Ising model on the square-kagome lattice: how to share the energy among clusters

The infinite square-kagome lattice has sites (−1,−1), (1,−1), (−1,1), (1,1) of type A and (3,0), (0,3) of type B, repeated with periods (6,0) and (0,6), with metric R² = x² + y². Each site has a spin σ = ±1, and H = Σ J σᵢσⱼ, counting each pair once, with couplings labelled by symmetry class.

class | R² | example | pairs per site
1 | 4 | (−1,1) to (1,1), A–A | 2/3
2 | 5 | (1,1) to (3,0), A–B | 4/3
3 | 8 | (−1,−1) to (1,1), A–A | 1/3
4 | 16 | (1,1) to (5,1), A–A | 2/3

Bound the ground-state energy per site, E₀, for (J₁, J₂, J₃, J₄) = (3, −3, 1, 1), (8, 1, 7, −2) and (10, 10, 7, 6).

With spatial averages C = ⟨σᵢσⱼ⟩, the energy per site is E = (2/3)J₁C₁ + (4/3)J₂C₂ + (1/3)J₃C₃ + (2/3)J₄C₄. If a cluster's energy ε averages to E over its symmetry images, then E₀ ≥ min ε. Equal shares divide each coefficient by the number of such terms in the cluster. Optimized shares, from a linear program, move weight between terms that are congruent under the lattice's symmetries. Consistent marginals also allow differences of congruent products that are not in H, which average to zero too. Every bound is checked exactly on all states. The clusters need not be nested, and a site's letter also stands for its value.

sites | cluster | terms in C₁, C₂, C₃, C₄ | states up to symmetry
7 | a (−1,−1), b (1,−1), c (5,−1), d (3,0), e (−1,1), f (1,1), g (5,1) | 5, 4, 2, 2 | 72
9 | a (−1,−1), b (1,−1), c (5,−1), d (7,−1), e (3,0), f (−1,1), g (1,1), k (5,1), l (7,1) | 8, 4, 4, 2 | 152
11 | a (−1,−1), b (1,−1), c (5,−1), d (7,−1), e (−3,0), f (3,0), g (9,0), k (−1,1), l (1,1), m (5,1), o (7,1) | 8, 8, 4, 2 | 576

For (3, −3, 1, 1), take σ = +1 only where x − y ≡ 1, 2 mod 3 (6-site cell). Its moments (C₁, C₂, C₃, C₄) are (−1, 0, 1, −1), so E₀ ≤ −7/3. The table gives a lowest state of each cluster under equal shares, and its lower bounds. Gaps, in brackets, are relative to the ordering energy (a uniformly random configuration’s energy minus this one’s), 7/3. Consistent marginals gain nothing over optimized shares on these clusters.

sites | lowest state | equal | optimized
7 | +−−−+−− | −49/15 (40%) | −7/3
9 | +−−+−+−−+ | −11/3 (57%) | −7/3
11 | +−−++−++−−+ | −11/3 (57%) | −7/3

So E₀ = −7/3. On 7 sites equal shares pick +−−−+−−, which, averaged over the cluster's symmetries, gives ⟨bf⟩ = 1 but ⟨ab⟩ = −1, although these are congruent.

For (8, 1, 7, −2), take σ = −1 only where x + y ≡ 0, 3 mod 4 (12-site cell). Its moments are (−1, 0, 1, 1), so E₀ ≤ −13/3. Gaps, in brackets, are relative to the ordering energy, 13/3. Consistent marginals gain nothing over optimized shares on these clusters.

sites | lowest state | equal | optimized
7 | ++++−−− | −71/15 (9.2%) | −13/3
9 | +−−+++−−+ | −5 (15%) | −13/3
11 | +−−+−+−+−−+ | −5 (15%) | −13/3

So E₀ = −13/3. On 7 sites equal shares pick ++++−−−, which gives ⟨cg⟩ = −1 but ⟨ab⟩ = 1.

For (10, 10, 7, 6), take σ = −1 only at (0,−3), (−1,1), (1,1), (−1,5), (1,5), with periods (6,6), (6,−6) (12-site cell). Its moments are (0, −1/2, −1, 0), so E₀ ≤ −9. Gaps, in brackets, are relative to the ordering energy, 9. Consistent marginals gain nothing over optimized shares on these clusters.

sites | lowest state | equal | optimized
7 | +−+++−− | −31/3 (15%) | −9
9 | +−−+++−−+ | −35/3 (30%) | −9
11 | +−+−−+++−+− | −13 (44%) | −9

So E₀ = −9. On 7 sites equal shares pick +−+++−−, which gives ⟨ae⟩ = 1 but ⟨ab⟩ = −1.

The linear programs for the two largest clusters took 0.06 s on 9 sites and 0.2 s on 11 sites.